Moment hierarchy for the spin-1/2 XXZ model on the ruby lattice, J = (−0.6, 1), Δ = 1.5

Spins 1/2 with Pauli matrices X, Y, Z sit on the infinite ruby lattice (3.4.6.4). Its 2D cell has six sites (A1 to A6), and A4(0,1) is A4 shifted by (0,1) cells. Each cell's twelve bonds form two symmetry classes:
class 1, J₁ = −0.6: A1–A3, A1–A6, A2–A4, A2–A5, A3–A6, A4–A5 (making triangles)
class 2, J₂ = 1: A1–A2, A1–A4(0,1), A2–A3(−1,0), A3–A5(0,1), A4–A6(−1,0), A5–A6 (making hexagons)
H = Σ J (XᵢXⱼ + YᵢYⱼ + Δ ZᵢZⱼ) counts each bond once, with Δ = 1.5. Bound the ground-state energy per site, e.

Bounds and proved ranges are rounded outwards (lower ends down, upper ends up). Gaps and percentages come from the printed numbers.

Let t₁, t₂ be the means of ⟨XX + YY⟩ over each class and z₁, z₂ those of ⟨ZZ⟩ over each class. Then e = −0.6 t₁ + t₂ − 0.9 z₁ + 1.5 z₂. Averaged over spin rotations about z, a bond has ⟨XX⟩ = ⟨YY⟩ = t/2. One bond splits into blocks with ZZ = −1 and 1, with levels −0.3, 2.1, −0.9 in class 1; −3.5, 0.5, 1.5 in class 2. Term by term, e ≥ −0.9 − 3.5 = −4.4000.

Any state bounds e from above. These repeat a unit along the given cell vectors, perhaps with commuting or disjoint gates on top, so that interval arithmetic can evaluate them on the infinite lattice.
optimized unit | repeated by | e ≤
six unentangled spins | (1,0) (0,1) | −2.4 + 10⁻⁶
six spins with 12 commuting gates exp(−iθSᶻSᶻ), one a bond, in local axes | (1,0) (0,1) | −2.6844
one 12-site cluster | (1,0) (1,−2) | −2.6965
one 12-site cluster joined by four 3-site gates | (1,0) (1,−2) | −2.6966

The matrix ⟨P†Q⟩ over any list of operators is positive semidefinite in every state. A ground state averaged over symmetries keeps its energy, so entries can be equated under translations and 12 point operations, and many vanish or coincide by spin symmetries and time reversal. Optimizing over the remaining entries, or moments, is a semidefinite program, whose dual certificate is verified in interval arithmetic. The list is centred on A1, with 1 included, and reach is the sum of an operator's sites' distances from the centre, in bonds. For example, with A1, A3, A2, A6 as sites 0 to 3, the matrix's real part includes
P \ Q | X₀ | X₁ | X₂ | iZ₀Y₂ | iZ₀Y₃
X₀ | 1 | (1/2)t₁ | (1/2)t₂ | (1/2)t₂ | (1/2)t₁
X₁ | (1/2)t₁ | 1 | ⟨X₁X₂⟩ | 0 | 0
X₂ | (1/2)t₂ | ⟨X₁X₂⟩ | 1 | −z₂ | 0
iZ₀Y₂ | (1/2)t₂ | 0 | −z₂ | 1 | ⟨Y₂Y₃⟩
iZ₀Y₃ | (1/2)t₁ | 0 | 0 | ⟨Y₂Y₃⟩ | 1

rung | operators added (how many) | moments | e ≥ | relative gap to −2.6966 | uncertified t₁, t₂, z₁, z₂ | seconds
1 | X, Y, Z to reach 1 (15); H's own bond strings to reach 1 (12) | 10 | −3.0081 | 12% | 0.32, −1.06, 0.59, −0.82 | <0.1
2 | X, Y, Z to reach 3 (75); H's own bond strings to reach 5 (102) | 362 | −3.0027 | 11% | 0.32, −1.06, 0.59, −0.81 | 0.2
3 | other Pauli strings on bonds to reach 4 (108) | 516 | −2.7773 | 3.0% | 0.11, −0.75, 0.74, −0.87 | 0.3
4 | products of spins two steps apart to reach 2 (117) | 1232 | −2.7595 | 2.3% | 0.09, −0.72, 0.75, −0.87 | 1
5 | three-spin products to reach 2 (162) | 1380 | −2.7385 | 1.6% | 0.09, −0.70, 0.76, −0.87 | 2
6 | X, Y, Z to reach 4 (123); H's own bond strings to reach 6 (114); other Pauli strings on bonds to reach 7 (372); products of spins two steps apart to reach 4 (378); three-spin products to reach 4 (594) | 6991 | −2.7196 | 0.85% | 0.06, −0.64, 0.79, −0.89 | 110
Three-spin products live on connected triples.

Starting from rung 5's −2.7385, each group of operators is either dropped or extended by one shell, and the extensions' gains were used to choose rung 6:
operators | e ≥ if dropped | next reach (how many) | moments | e ≥ if extended
X, Y, Z | −2.7458 | 4 (123) | 1891 | −2.7362
H's own bond strings | −2.7449 | 6 (114) | 1482 | −2.7381
other Pauli strings on bonds | −2.7435 | 5 (204) | 1847 | −2.7331
products of spins two steps apart | −2.7467 | 3 (171) | 1578 | −2.7375
three-spin products | −2.7595 | 3 (432) | 1688 | −2.7301
Dropping three-spin products costs most, 0.021 or 50% of that rung's gap. Of the extensions that were run, that of three-spin products gains most, 0.0084 or 20% of that rung's gap. Adding other Pauli strings on bonds gained 0.2254 at first, but only 0.005 of that is lost by dropping them now.

Rung 6 raises the −4.4000 found by hand to −2.7196, with a separate certificate that isn't printed. So −2.7196 ≤ e ≤ −2.6966, which is 0.2966 to 0.3196 below the unentangled state's −2.4. Quantum Monte Carlo on 864 sites at temperature 1/10 gives an uncertified −2.7078 ± 0.0005, 51% of the way from the lower bound to the upper. Minimizing and maximizing a mean under rung 5 and e ≤ −2.6966 bounds it too.
symmetry-averaged mean | rung 6, uncertified | best trial state | proved range
t₁ | 0.058 | 0.006 | −0.025 to 0.257
t₂ | −0.644 | −0.578 | −0.940 to −0.450
z₁ | 0.788 | 0.828 | not run
z₂ | −0.888 | −0.913 | −0.948 to −0.753
XX on A1–A5 (2 steps) | −0.054 | not run | −0.198 to 0.052
XX on A1–A4 (2 steps) | −0.038 | not run | −0.170 to 0.052
XX on A1–A5(1,0) (3 steps) | −0.030 | not run | −0.252 to 0.203
XX on A1–A5(−1,1) (3 steps) | −0.053 | not run | not run
XX on A1–A2(1,−1) (4 steps) | −0.020 | not run | not run

At other values of Δ, rung 5 and a state with commuting gates, its repeating unit and angles chosen afresh for each row, give these bounds, beside the rung's uncertified means:
Δ | e ≥ | e ≤ | relative gap | t₁ | t₂ | z₁ | z₂ | XX on A1–A5
0 | −1.8209 | −1.7435 | 4.4% | 1.05 | −1.19 | −0.14 | −0.26 | −0.47
0.5 | −1.9456 | −1.8440 | 5.5% | 0.87 | −1.25 | −0.05 | −0.37 | −0.43
1 | −2.1844 | −1.9978 | 9.3% | 0.49 | −1.16 | 0.25 | −0.58 | −0.28
2 | −3.4418 | −3.4191 | 0.66% | 0.03 | −0.50 | 0.88 | −0.94 | −0.04
2.5 | −4.1891 | −4.1775 | 0.28% | 0.01 | −0.39 | 0.93 | −0.96 | −0.02
3.5 | −5.7325 | −5.7283 | 0.073% | 0.004 | −0.27 | 0.96 | −0.98 | −0.01